Local energies of the spin-1 XX dimerized J₁–J₂ chain with single-ion anisotropy

Each cell n ∈ ℤ has spins aₙ and bₙ of length 1 (ħ = 1), and

H = Σₙ [aˣₙbˣₙ + aʸₙbʸₙ + 0.75 (bˣₙaˣₙ₊₁ + bʸₙaʸₙ₊₁) + 1.5 (aˣₙaˣₙ₊₁ + aʸₙaʸₙ₊₁ + bˣₙbˣₙ₊₁ + bʸₙbʸₙ₊₁) + 2 [(aᶻₙ)² + (bᶻₙ)²]].

Bound the ground-state energy per cell, e, by Barta's inequality with Jastrow functions.

Bounds are rounded outwards (lower ones down, upper ones up). Gaps come from the printed bounds.

No pattern of turns by π about z, repeating every one or two cells, makes all off-diagonal elements negative. So replace each by minus its size, which gives an energy e′ ≤ e. The gaps below include e − e′. The ground state is then nonnegative, so for any ψ > 0, e′ is an average of the local energy Hψ/ψ per cell over configurations, and at least its minimum. For spins of length s and z component m, put ψ = φ Π √binomial(2s, s + m). A step from m to m ± 1 then contributes s ∓ m in place of a square root. A pattern lists the sites in the order a₁, b₁, a₂, … and repeats. In patterns, +, 0 and − are m = 1, 0 and −1.

For φ = 1 the local energy is 4 on ++, −1.25 on +0, 0.5 on +−, −4.75 on 00, −4.25 on +0−0 and −4 on +−−+, and a search of all patterns finds nothing lower than −4.75.

For φ = Πₙ u^((aᶻₙ)² + (bᶻₙ)²) v^(aᶻₙbᶻₙ) w^(aᶻₙaᶻₙ₊₁ + bᶻₙbᶻₙ₊₁) t^(bᶻₙaᶻₙ₊₁):

pattern | local energy | at u = 5/6, v = 11/12, w = 7/8, t = 15/16
++ | 4 | 4.0000
+0 | 2 − w⁻²t − 0.75vw⁻² − 1.5u²w⁻¹ | −1.3129
+− | 4 − 2u⁻²vw⁻⁴t² − 1.5u⁻²v²w⁻⁴t | −2.8611
00 | −u²v⁻¹ − 3u²w⁻¹ − 0.75u²t⁻¹ | −3.6941
++−−−+ | 4 − 0.5u⁻²v⁻²t − 2(u⁻²v⁻²w + u⁻²wt⁻²) − (2/3)u⁻²vt⁻² | −3.6708
+0−+−0+− | 2.125 − 1.5u⁻²vw⁻¹t − 1.75u⁻²vt − 0.75(w⁻¹t² + v²w⁻¹) | −3.6356
+−+−−+−+ | 4 − 2u⁻²v − 3u⁻²v²w⁻¹ − 0.75u⁻²v²t | −3.6394

Each piece of the local energy depends on at most seven consecutive spins, so a configuration is a path through overlapping words, and the lowest is a cycle. The table shows a few, including the lowest from a search of them all, the pattern 00, so e ≥ −3.6941.

A matrix-product state of bond dimension 32 gives e ≤ −1.996. Each row below optimizes one factor for every product of z components of its type and of even degree. Distances count places in the order above. The factors printed above were simplified, so a row of the same type can do better. A gap is the distance to −1.996 as a fraction of that bound's depth below the infinite-temperature energy of 8/3.

products | factors | e ≥ | gap | some lowest patterns | time
one site | 2 | −4.481 | 53% | 00, +−−+ | 0.01 s
pairs, distance ≤ 1 | 4 | −4.324 | 50% | 00, ++−−, +−−+ | 0.03 s
pairs, distance ≤ 2 | 6 | −3.675 | 36% | 00, ++−−−+, +0−+−0+− | 0.06 s
pairs, distance ≤ 3 | 8 | −3.668 | 36% | 00, ++−−−+, +−0+−0 | 0.4 s
degree ≤ 4, distance ≤ 1 | 6 | −4.322 | 50% | 00, +0−0, 0+0− | 0.03 s
degree ≤ 4, distance ≤ 2 | 16 | −3.626 | 35% | 00, ++0−−0, ++−−00 | 0.2 s

So local energies and that state give −3.626 ≤ e ≤ −1.996. The lower bound comes from the optimized factors of the row “degree ≤ 4, distance ≤ 2”, by a separate certificate that is not printed. For comparison, locally translation-invariant density matrices on six spins give e ≥ −2.235 (1 s), a gap of 0.239, which is 6.8 times narrower than the 1.630 of local energies. Altogether, with those density matrices, −2.235 ≤ e ≤ −1.996.